Three charged spinless bosons on a sphere

Three charged spinless bosons move on a continuous sphere of radius R = 0.5 bohr. In units of R and ħ²/mR², and with angular momenta l, H = Σ½lᵢ² + ΣV over three pairs, with V = 0.5/r along the chord r. E is the lowest level of symmetry Dᵉ.

Bounds are rounded outwards (lower ones down, upper ones up). Gaps come from the printed numbers.

Shells l = 0, 1, 2, 3, … have energies 0, 1, 3, 6, … This symmetry first occurs in the configuration sp², and has 1, 1, 2, 1, 1, 1, 3, … multiplets at kinetic energies 2, 3, 5, 6, 7, 9, 10, … So r ≤ 2 gives E ≥ 2 + 3 × 0.25 = 2.75.

In Legendre polynomials 1/r = ΣPₖ and r = 4/3 − (4/5)P₁ − (4/21)P₂ − … By exchange symmetry and angular momentum J, that state and the first of some other symmetries have these numbers of pairs.
pair | J | ⟨1/r⟩ = ⟨P₀⟩ + ⟨P₁⟩ + … | ⟨r⟩ | Dᵉ | P° | F° | Sᵉ
s², symmetric | 0 | 1 | 4/3 | 0 | 1 | 0 | 3
sp, symmetric | 1 | 1 + 1/3 = 4/3 | 16/15 | 2 | 2 | 0 | 0
p², symmetric | 2 | 1 + 0 + 1/25 = 26/25 | 232/175 | 1 | 0 | 3 | 0
For Dᵉ, first order is 2 + 0.5 × (2.6667 + 1.0400), so E ≤ 3.854. Bazley's V ≥ Π(ΠV⁻¹Π)⁻¹Π, with Π projecting on this configuration, puts 1/⟨r⟩ for ⟨1/r⟩, giving 2 + 0.5 × (1.8750 + 0.7543) ≈ 3.315, but the untouched levels start at 3, so only that much is proved.

Projecting V + c on all products under a kinetic cut leaves the others above cut − 3c. For example 1/(V + 13.7) ≈ 0.0705 − 0.00222P₁ − 0.00203P₂ − 0.00189P₃ − … Against Rayleigh–Ritz there, relative to the Coulomb shift 1.62:
cut | multiplets | c | lower | upper | gap | time
5 | 2 | 0.4 | 3.410 | 3.718 | 19% | 6 ms
10 | 7 | 2.1 | 3.546 | 3.645 | 6.1% | 20 ms
17 | 18 | 4.4 | 3.576 | 3.631 | 3.4% | 60 ms
28 | 37 | 8.1 | 3.593 | 3.624 | 1.9% | 0.23 s
45 | 75 | 13.7 | 3.601 | 3.622 | 1.3% | 0.61 s
At the last cut c = 0 would give 3.564. Altogether 3.601 ≤ E ≤ 3.622. In the trial state's main configurations, the projected (and trial) state has weight 0.894 (0.887) in sp², 0.086 (0.091) in s²d, 0.018 (0.020) in p²d and 0.001 (0.001) in pdf, and its pairs average P₁ ≈ 0.013 (0.007), P₂ ≈ −0.021 (−0.023) and P₃ ≈ −0.010 (−0.011).

The same method encloses those other symmetries' lowest levels.
symmetry | first in | first order | lowest level | against E
P° | s²p | 1 + 0.5 × (1.0000 + 2.6667) ≈ 2.833 | [2.643, 2.668] | 0.933 to 0.979 below
F° | p³ | 3 + 0.5 × (3.1200) ≈ 4.560 | [4.372, 4.386] | 0.750 to 0.785 above
Sᵉ | s³ | 0 + 0.5 × (3.0000) ≈ 1.500 | [1.365, 1.378] | 2.223 to 2.257 below